A conformal image of the disc, of degree 7

The region is the image of |z| < 1 under f = z + z²/2 + z³/3 + z⁴/4 + z⁵/20 + z⁶/24 + z⁷/28. Bound the lowest eigenvalue λ of the continuum −∇² with a hard wall.

Bounds are rounded outwards (lower ones down, upper ones up). Gaps and percentages come from the printed bounds.

Here f′ = 1 + z + z² + z³ + z⁴/4 + z⁵/4 + z⁶/4. As (1 − z)f′ = 1 − 3z⁴/4 − z⁷/4 has a positive real part, f is close-to-convex and so one-to-one (Kaplan). Pulled back to the disc, with z = r exp(iθ), the problem is −∇²ψ = λ|f′|²ψ. The area is π(1 + 1/2 + 1/3 + 1/4 + 1/80 + 1/96 + 1/112) ≤ 2.11518π, so with j = 2.4048255…, Faber–Krahn gives λ ≥ j²/2.11518 ≥ 2.734. The trial state 1 − r² gives λ ≤ 1/(1/6 + 1/24 + 1/60 + 1/120 + 1/3360 + 1/5376 + 1/8064) ≤ 4.275. The torsion function solves −∇²w₁ = |f′|² term by term:

source | term of w₁ | ∫source×w₁/π
1 | (1 − r²)/4 | 103/512
r² | (1 − r⁴)/16 | 0.071343
r⁴ | (1 − r⁶)/36 | 0.037074
r⁶ | (1 − r⁸)/64 | 0.022840
r⁸/16 | (1 − r¹⁰)/1600 | 0.000970
r¹⁰/16 | (1 − r¹²)/2304 | 0.000703
r¹²/16 | (1 − r¹⁴)/3136 | 0.000534
2r × cos θ | (r − r³)/4 × cos θ | 199/2560
2r³ × cos θ | (r − r⁵)/12 × cos θ | 0.040462
2r⁵ × cos θ | (r − r⁷)/24 × cos θ | 0.024946
r⁷/2 × cos θ | (r − r⁹)/160 × cos θ | 0.004240
r⁹/8 × cos θ | (r − r¹¹)/960 × cos θ | 0.000769
r¹¹/8 × cos θ | (r − r¹³)/1344 × cos θ | 0.000583
2r² × cos 2θ | (r² − r⁴)/6 × cos 2θ | 0.024789
2r⁴ × cos 2θ | (r² − r⁶)/16 × cos 2θ | 0.015210
r⁶/2 × cos 2θ | (r² − r⁸)/120 × cos 2θ | 0.002576
r⁸/2 × cos 2θ | (r² − r¹⁰)/192 × cos 2θ | 0.001863
r¹⁰/8 × cos 2θ | (r² − r¹²)/1120 × cos 2θ | 0.000353
2r³ × cos 3θ | (r³ − r⁵)/8 × cos 3θ | 11/1280
r⁵/2 × cos 3θ | (r³ − r⁷)/80 × cos 3θ | 0.001450
r⁷/2 × cos 3θ | (r³ − r⁹)/144 × cos 3θ | 0.001045
r⁹/2 × cos 3θ | (r³ − r¹¹)/224 × cos 3θ | 0.000790
r⁴/2 × cos 4θ | (r⁴ − r⁶)/40 × cos 4θ | 3/6400
r⁶/2 × cos 4θ | (r⁴ − r⁸)/96 × cos 4θ | 0.000340
r⁸/2 × cos 4θ | (r⁴ − r¹⁰)/168 × cos 4θ | 0.000258
r⁵/2 × cos 5θ | (r⁵ − r⁷)/48 × cos 5θ | 1/4608
r⁷/2 × cos 5θ | (r⁵ − r⁹)/112 × cos 5θ | 0.000164
r⁶/2 × cos 6θ | (r⁶ − r⁸)/56 × cos 6θ | 0.000080

The last column adds up to m₁ ≤ 0.54157. The disc with the same torsional rigidity πm₁ has a lower level (Kohler-Jobin), so λ ≥ j²/√(8m₁) ≥ 2.7784. Iterate −∇²wₙ₊₁ = |f′|²wₙ exactly, with mₙ = ∫|f′|²wₙ/π and m₀ = area/π. Then wₙ has the energy m₂ₙ₋₁/m₂ₙ, an upper bound, and the variance m₂ₙ₋₂/m₂ₙ − (m₂ₙ₋₁/m₂ₙ)². From below, Payne–Rayner's (∫ψ)² ≥ (4π/λ)∫ψ² gives λ²ⁿ⁺¹ ≥ 4/m₂ₙ, and Temple can use λ₂ ≥ 5.46, twice Faber–Krahn's bound (Krahn–Szegő).

n | m₂ₙ₋₁ | m₂ₙ | variance | Payne–Rayner | Temple | upper | Temple's gap/upper | time so far
1 | 0.5415662 | 0.1867463 | 2.916 | 2.7771 | 1.760 | 2.9001 | 39% | 4 ms
2 | 0.06648970 | 0.02379591 | 0.0405 | 2.7868 | 2.778 | 2.79417 | 0.58% | 30 ms
3 | 0.008524229 | 0.003054104 | 0.001362 | 2.7881 | 2.79056 | 2.79108 | 0.019% | 0.1 s

The best mixtures of the first two, three and four iterates put λ in [2.7842, 2.7915], [2.790940, 2.790959] and [2.790957, 2.790958]. Against the last upper bound, Faber–Krahn is 2.0% too low, and Kohler-Jobin 0.45%.